Bazley against Temple for masses 1.2, 1 and 50 and charges −3/4, −1 and 6

In the 3D continuum (ħ = 1), three particles with masses 1.2, 1 and 50 and charges −3/4, −1 and 6 have
H = 5p₁²/12 + p₂²/2 + p₃²/100 + 3/(4r₁₂) − 9/(2r₁₃) − 6/r₂₃.
E is the bottom of the spectrum at zero total momentum.

Final and intermediate bounds are rounded outwards (lower ones down, upper ones up), with the masses around a fixed centre rounded up. Gaps come from the printed bounds.

1. Bazley's projection. Dropping p₃²/100 leaves the masses 1.2 and 1 around a fixed centre. Without 3/(4r₁₂) the ground state is exp(−5.4r₁₃ − 6r₂₃), at −12.15 − 18 = −30.15, and the next level is 9.1125 higher. That alone gives E ≥ −30.15. The bare ground state has ⟨r₁₂⟩ = 3/10.8 + 3/12 − (3·5.4² + 7·5.4·6 + 3·6²)/(2·11.4³) ≤ 0.3853, so by Cauchy–Schwarz 3/(4r₁₂) is at least (3/4)/0.3853 times its projector. That lifts this one state and leaves the next level where it is.
E ≥ −30.15 + min((3/4)/0.3853, 9.1125) ≥ −28.204. It also shows that H's second level is at least −21.038.

2. Unscreened exponents. For ψ = exp(−5.27r₁₃ − 5.88r₂₃),
Hψ/ψ = −5528009/187500 − 11/(3750r₁₃) − 0.0024/r₂₃ + 3/(4r₁₂) − 0.619752·cos θ, with θ the angle at 3.
1/r₁₃ has mean and standard deviation 5.27, and 1/r₂₃ has 5.88; cos θ has mean 0 and variance 1/3. These are independent. Particle 2's cloud has the potential 1/r − (5.88 + 1/r)e^(−11.76r), and ⟨1/r₁₂²⟩ = ∫k dk/((1 + k²/111.0916)(1 + k²/138.2976))².
⟨1/r₁₂⟩ = 5.27·5.88·(5.27² + 3·5.27·5.88 + 5.88²)/11.15³ ≈ 3.471867
⟨1/r₁₂²⟩ = 2·30.9876²·62.3473/6.8015² − 8·30.9876⁴·ln(5.88/5.27)/6.8015³ ≈ 20.58423, so Var(1/r₁₂) ≈ 8.5304
⟨1/(r₁₂r₁₃)⟩ = 5.27²·5.88·17.03/11.15² ≈ 22.36987, so their covariance is about 4.0731
⟨1/(r₁₂r₂₃)⟩ = 5.88²·5.27·16.42/11.15² ≈ 24.06516, so their covariance is about 3.6506
⟨cos θ/r₁₂⟩ = 30.9876²/11.15³ ≈ 0.69271
H's mean is −5528009/187500 − (11/3750)·5.27 − 0.0024·5.88 + (3/4)·3.471867, between −26.909 and −26.908, so E ≤ −26.908. Its variance, about ((11/3750)·5.27)² + (0.0024·5.88)² + 0.619752²/3 + (9/16)·8.5304 − 0.0044·4.0731 − 0.0036·3.6506 − 0.929628·0.69271, is at most 4.252.
Temple's inequality, mean − variance/(second level − mean), gives E ≥ −26.909 − 4.252/(26.908 − 21.038) ≥ −27.634.

3. Screened exponents. For ψ = exp(−5r₁₃ − 5.7r₂₃),
Hψ/ψ = −817097/30000 − 7/(30r₁₃) − 0.186/r₂₃ + 3/(4r₁₂) − 0.57·cos θ.
1/r₁₃ has mean and standard deviation 5, and 1/r₂₃ has 5.7.
⟨1/r₁₂⟩ = 5·5.7·(5² + 3·5·5.7 + 5.7²)/10.7³ ≈ 3.326589
⟨1/r₁₂²⟩ = 2·28.5²·57.49/7.49² − 8·28.5⁴·ln(5.7/5)/7.49³ ≈ 18.90248, so Var(1/r₁₂) ≈ 7.8363
⟨1/(r₁₂r₁₃)⟩ = 5²·5.7·16.4/10.7² ≈ 20.41226, so their covariance is about 3.7793
⟨1/(r₁₂r₂₃)⟩ = 5.7²·5·15.7/10.7² ≈ 22.27675, so their covariance is about 3.3152
⟨cos θ/r₁₂⟩ = 28.5²/10.7³ ≈ 0.66304
H's mean is −817097/30000 − (7/30)·5 − 0.186·5.7 + (3/4)·3.326589, between −26.969 and −26.968, so E ≤ −26.968. Its variance, about ((7/30)·5)² + (0.186·5.7)² + 0.57²/3 + (9/16)·7.8363 − 0.35·3.7793 − 0.279·3.3152 − 0.855·0.66304, is at most 4.187.
Temple's inequality gives E ≥ −26.969 − 4.187/(26.968 − 21.038) ≥ −27.676.

4. Retuned exponents, aimed at Temple's bound. For ψ = exp(−5.15r₁₃ − 5.8r₂₃),
Hψ/ψ = −42709/1500 − 79/(750r₁₃) − 0.084/r₂₃ + 3/(4r₁₂) − 0.5974·cos θ.
1/r₁₃ has mean and standard deviation 5.15, and 1/r₂₃ has 5.8.
⟨1/r₁₂⟩ = 5.15·5.8·(5.15² + 3·5.15·5.8 + 5.8²)/10.95³ ≈ 3.4074143
⟨1/r₁₂²⟩ = 2·29.87²·60.1625/7.1175² − 8·29.87⁴·ln(5.8/5.15)/7.1175³ ≈ 19.829173, so Var(1/r₁₂) ≈ 8.2187
⟨1/(r₁₂r₁₃)⟩ = 5.15²·5.8·16.75/10.95² ≈ 21.489634, so their covariance is about 3.9415
⟨1/(r₁₂r₂₃)⟩ = 5.8²·5.15·16.1/10.95² ≈ 23.262739, so their covariance is about 3.4997
⟨cos θ/r₁₂⟩ = 29.87²/10.95³ ≈ 0.67956
H's mean is −42709/1500 − (79/750)·5.15 − 0.084·5.8 + (3/4)·3.4074143, between −26.947 and −26.946, so E ≤ −26.946. Its variance, about ((79/750)·5.15)² + (0.084·5.8)² + 0.5974²/3 + (9/16)·8.2187 − 0.158·3.9415 − 0.126·3.4997 − 0.8961·0.67956, is at most 3.601.
Temple's inequality gives E ≥ −26.947 − 3.601/(26.946 − 21.038) ≥ −27.557.

Result: −27.557 ≤ E ≤ −26.968. Relative to the trial state's total binding, 26.968, the gaps are 11.8% (no repulsion), 4.6% (Bazley), 2.5% (Temple, unscreened exponents), 2.6% (Temple, screened exponents) and 2.2% (Temple, retuned exponents). A large basis gives −26.997 (uncertified), 0.56 above the lower bound and 0.029 below the upper. By Eckart's inequality, the ground state's weight in exp(−5r₁₃ − 5.7r₂₃) is at least (26.968 − 21.038)/(27.557 − 21.038) ≥ 0.909.

Second case. Three particles with masses 1.2, 1 and 50 and charges −3/2, −1 and 6 have
H = 5p₁²/12 + p₂²/2 + p₃²/100 + 3/(2r₁₂) − 9/r₁₃ − 6/r₂₃.

1. Bazley's projection. Since p₃² = (p₁ + p₂)² = p₁²/2 − p₂² + 2((1/2)p₁ + p₂)², the kinetic energy is at least that of masses 1.19 and 1.03 around a fixed centre. Without 3/(2r₁₂) the ground state is exp(−10.71r₁₃ − 6.18r₂₃), at −48.195 − 18.54 = −66.735, and the next level is 13.905 higher. That alone gives E ≥ −66.735. The bare ground state has ⟨r₁₂⟩ = 3/21.42 + 3/12.36 − (3·10.71² + 7·10.71·6.18 + 3·6.18²)/(2·16.89³) ≤ 0.2871, so by Cauchy–Schwarz 3/(2r₁₂) is at least (3/2)/0.2871 times its projector.
E ≥ −66.735 + min((3/2)/0.2871, 13.905) ≥ −61.511. It also shows that H's second level is at least −52.83.

2. Unscreened exponents. For ψ = exp(−10.5r₁₃ − 5.88r₂₃),
Hψ/ψ = −64.672944 − 0.04/r₁₃ − 0.0024/r₂₃ + 3/(2r₁₂) − 1.2348·cos θ, with θ the angle at 3.
1/r₁₃ has mean and standard deviation 10.5, and 1/r₂₃ has 5.88; cos θ has mean 0 and variance 1/3. These are independent. Particle 2's cloud has the potential 1/r − (5.88 + 1/r)e^(−11.76r), and ⟨1/r₁₂²⟩ = ∫k dk/((1 + k²/441)(1 + k²/138.2976))².
⟨1/r₁₂⟩ = 10.5·5.88·(10.5² + 3·10.5·5.88 + 5.88²)/16.38³ ≈ 4.636575
⟨1/r₁₂²⟩ = 2·61.74²·144.8244/75.6756² − 8·61.74⁴·ln(10.5/5.88)/75.6756³ ≈ 37.27578, so Var(1/r₁₂) ≈ 15.778
⟨1/(r₁₂r₁₃)⟩ = 10.5²·5.88·22.26/16.38² ≈ 53.78402, so their covariance is about 5.1000
⟨1/(r₁₂r₂₃)⟩ = 5.88²·10.5·26.88/16.38² ≈ 36.37018, so their covariance is about 9.1071
⟨cos θ/r₁₂⟩ = 61.74²/16.38³ ≈ 0.86734
H's mean is −64.672944 − 0.04·10.5 − 0.0024·5.88 + (3/2)·4.636575, between −58.153 and −58.152, so E ≤ −58.152. Its variance, about (0.04·10.5)² + (0.0024·5.88)² + 1.2348²/3 + (9/4)·15.778 − 0.12·5.1000 − 0.0072·9.1071 − 3.7044·0.86734, is at most 32.30.
Temple's inequality, mean − variance/(second level − mean), gives E ≥ −58.153 − 32.30/(58.152 − 52.83) ≥ −64.223.

3. Screened exponents. For ψ = exp(−10.4r₁₃ − 5r₂₃),
Hψ/ψ = −441737/7500 − 47/(375r₁₃) − 0.9/r₂₃ + 3/(2r₁₂) − 1.04·cos θ.
1/r₁₃ has mean and standard deviation 10.4, and 1/r₂₃ has 5.
⟨1/r₁₂⟩ = 10.4·5·(10.4² + 3·10.4·5 + 5²)/15.4³ ≈ 4.11699
⟨1/r₁₂²⟩ = 2·52²·133.16/83.16² − 8·52⁴·ln(10.4/5)/83.16³ ≈ 29.6429, so Var(1/r₁₂) ≈ 12.693
⟨1/(r₁₂r₁₃)⟩ = 10.4²·5·20.4/15.4² ≈ 46.5185, so their covariance is about 3.7018
⟨1/(r₁₂r₂₃)⟩ = 5²·10.4·25.8/15.4² ≈ 28.2847, so their covariance is about 7.6998
⟨cos θ/r₁₂⟩ = 52²/15.4³ ≈ 0.74036
H's mean is −441737/7500 − (47/375)·10.4 − 0.9·5 + (3/2)·4.11699, between −58.527 and −58.526, so E ≤ −58.526. Its variance, about ((47/375)·10.4)² + (0.9·5)² + 1.04²/3 + (9/4)·12.693 − 0.376·3.7018 − 2.7·7.6998 − 3.12·0.74036, is at most 26.38.
Temple's inequality gives E ≥ −58.527 − 26.38/(58.526 − 52.83) ≥ −63.159.

4. Retuned exponents, aimed at Temple's bound. For ψ = exp(−10.48r₁₃ − 5.3r₂₃),
Hψ/ψ = −45890153/750000 − 107/(1875r₁₃) − 0.594/r₂₃ + 3/(2r₁₂) − 1.11088·cos θ.
1/r₁₃ has mean and standard deviation 10.48, and 1/r₂₃ has 5.3.
⟨1/r₁₂⟩ = 10.48·5.3·(10.48² + 3·10.48·5.3 + 5.3²)/15.78³ ≈ 4.305050
⟨1/r₁₂²⟩ = 2·55.544²·137.9204/81.7404² − 8·55.544⁴·ln(10.48/5.3)/81.7404³ ≈ 32.31575, so Var(1/r₁₂) ≈ 13.782
⟨1/(r₁₂r₁₃)⟩ = 10.48²·5.3·21.08/15.78² ≈ 49.27822, so their covariance is about 4.1613
⟨1/(r₁₂r₂₃)⟩ = 5.3²·10.48·26.26/15.78² ≈ 31.04515, so their covariance is about 8.2284
⟨cos θ/r₁₂⟩ = 55.544²/15.78³ ≈ 0.78515
H's mean is −45890153/750000 − (107/1875)·10.48 − 0.594·5.3 + (3/2)·4.305050, between −58.476 and −58.475, so E ≤ −58.475. Its variance, about ((107/1875)·10.48)² + (0.594·5.3)² + 1.11088²/3 + (9/4)·13.782 − 0.1712·4.1613 − 1.782·8.2284 − 3.33264·0.78515, is at most 23.70.
Temple's inequality gives E ≥ −58.476 − 23.70/(58.475 − 52.83) ≥ −62.675.

Result: −61.511 ≤ E ≤ −58.526. Relative to the trial state's total binding, 58.526, the gaps are 14.0% (no repulsion), 5.1% (Bazley), 9.7% (Temple, unscreened exponents), 7.9% (Temple, screened exponents) and 7.1% (Temple, retuned exponents). A large basis gives −58.608 (uncertified). By Eckart's inequality, the ground state's weight in exp(−10.4r₁₃ − 5r₂₃) is at least (58.526 − 52.83)/(61.511 − 52.83) ≥ 0.65.